Consistent marginals for a spin-½ Heisenberg strip with three sites and one pentagon per cell

Each cell n ∈ ℤ has spins aₙ, bₙ and cₙ of length ½ (ħ = 1), and

H = Σₙ [0.75 (aₙ·cₙ + bₙ·aₙ₊₁) + aₙ·aₙ₊₁ + cₙ·bₙ₊₁].

Bound the ground-state energy per cell, e, by requiring a cluster's density matrix to look translation invariant.

Gaps and percentages come from the printed, rounded numbers, unless stated otherwise.

On the consecutive sites a₁, b₁, c₁, a₂, b₂ (written a₁…b₂), sharing each term equally among its copies gives

K = (3/4) (a₁·c₁ + b₁·a₂) + a₁·a₂ + c₁·b₂,

whose translates add up to H. The sectors of K begin at −1.7211 for total spin ½ (5 multiplets), −0.712 for 3/2 (4) and 0.875 for 5/2 (1). So e ≥ −1.722 (bounds are verified and rounded outwards). Averaged over translations, the true state has the same reduced density matrix (marginal) on a₁b₁ and a₂b₂, and minimizing ⟨K⟩ under that condition raises the bound to −1.5. To see what matters, each row below requires one more operator to have the same mean on all its copies in the cluster. Each was picked for its gain and simplicity, from up to 13 tried at that step.

operator | copies' means in the previous optimal density matrix | e ≥ | part of the full gain so far
aₙ·bₙ | 0.23, −0.14 | −1.5 | 100%

The multipliers of these conditions add terms that cancel between translates. Rounded, they give the certificate

K′ = 0.75 a₁·c₁ + 0.75 b₁·a₂ + a₁·a₂ + c₁·b₂ + 0.75 a₁·b₁ − 0.75 a₂·b₂.

The sectors of K′ begin at −1.5 for total spin ½, −0.822 for 3/2 and 0.875 for 5/2. So e ≥ −1.5.

On a₁…a₃, equal shares give −1.437, and equal marginals on a₁…a₂ and a₂…a₃ give −1.326.

operator | copies' means in the previous optimal density matrix | e ≥ | part of the full gain so far | lost if only this row is dropped (from unrounded values)
aₙ·bₙ | 0.24, −0.01 | −1.397 | 36% | 7%
cₙ·aₙ₊₁ | −0.06, 0.24 | −1.354 | 75% | 7%
aₙ·cₙ | −0.16, −0.29 | −1.347 | 81% | 19%
bₙ·aₙ₊₁ | −0.34, −0.14 | −1.326 | 100% | 19%

Rounded, the multipliers of these conditions give

K″ = 0.6 a₁·c₁ + 0.15 a₂·c₂ + 0.15 b₁·a₂ + 0.6 b₂·a₃ + 0.5 a₁·a₂ + 0.5 a₂·a₃ + c₁·b₂ + 0.05 a₁·b₁ − 0.05 a₂·b₂ − 0.05 c₁·a₂ + 0.05 c₂·a₃.

The sectors of K″ begin at −1.323 for total spin ½, −1.3283 for 3/2, −0.511 for 5/2 and 0.875 for 7/2. So e ≥ −1.329. The last row's −1.326 uses the multipliers before rounding, in a separate certificate.

Matrix-product states of bond dimension χ give e ≤ −0.99999 (χ = 2), −1.228 (χ = 4), −1.262 (χ = 8), −1.267 (χ = 16) and −1.268 (χ = 32). The best product state found has −0.721, so the correlation energy is about 0.547. The table's three lower bounds impose no condition, equal means for the terms of H, and equal marginals. The gap from the third to −1.268 is given relative to the correlation energy.

best cluster tried of each length | states | no condition | terms of H | marginals | gap | time
a₁…b₂ | 32 | −1.722 | −1.722 | −1.5 | 42% | 0.05 s
a₁…c₂ | 64 | −1.713 | −1.704 | −1.50001 | 42% | 0.06 s
a₁…a₃ | 128 | −1.437 | −1.338 | −1.326 | 11% | 0.09 s
a₁…b₃ | 256 | −1.407 | −1.336 | −1.311 | 7.9% | 0.1 s
c₁…b₄ | 512 | −1.392 | −1.334 | −1.307 | 7.1% | 0.1 s
a₁…a₄ | 1024 | −1.434 | −1.318 | −1.300 | 5.9% | 0.4 s
a₁…b₄ | 2048 | −1.419 | −1.316 | −1.299 | 5.7% | 1 s
a₁…c₄ | 4096 | −1.429 | −1.316 | −1.299 | 5.7% | 9 s

Hence −1.299 ≤ e ≤ −1.268. The lower bound comes from the marginals on a₁…c₄, by a separate certificate that is not printed. On a₁…c₄, operators outside H close 35% of the gap left at −1.316.

uncertified mean | optimum on 5 spins | on 12 | trial state
aₙ·cₙ | 0.000 | −0.068 | −0.135
bₙ·aₙ₊₁ | 0.000 | −0.068 | −0.135
aₙ·aₙ₊₁ | −0.750 | −0.465 | −0.374
cₙ·bₙ₊₁ | −0.750 | −0.731 | −0.693
aₙ·bₙ | 0.000 | −0.008 | −0.005

The optimum has entropy 1.00 bits on a₁…b₂ but 2.00 on a₁b₁, a drop that no translation-invariant state can have. On a₁…c₄ the drop is 3.0 bits.

With coefficient g on O = aₙ·aₙ₊₁ + cₙ·bₙ₊₁, equal marginals within a₁…a₄ and freshly optimized trial states with χ ≤ 16 give:

g | e ≥ | e ≤ | product state | gap | ⟨O⟩ at the optimum | in the trial state
0.25 | −0.844 | −0.814 | −0.450 | 8.2% | −0.409 | −0.322
0.5 | −0.955 | −0.910 | −0.533 | 12% | −0.484 | −0.445
1 | −1.300 | −1.267 | −0.721 | 6.0% | −1.146 | −1.062
1.5 | −1.907 | −1.834 | −0.927 | 8.0% | −1.228 | −1.160
2 | −2.524 | −2.418 | −1.146 | 8.3% | −1.238 | −1.175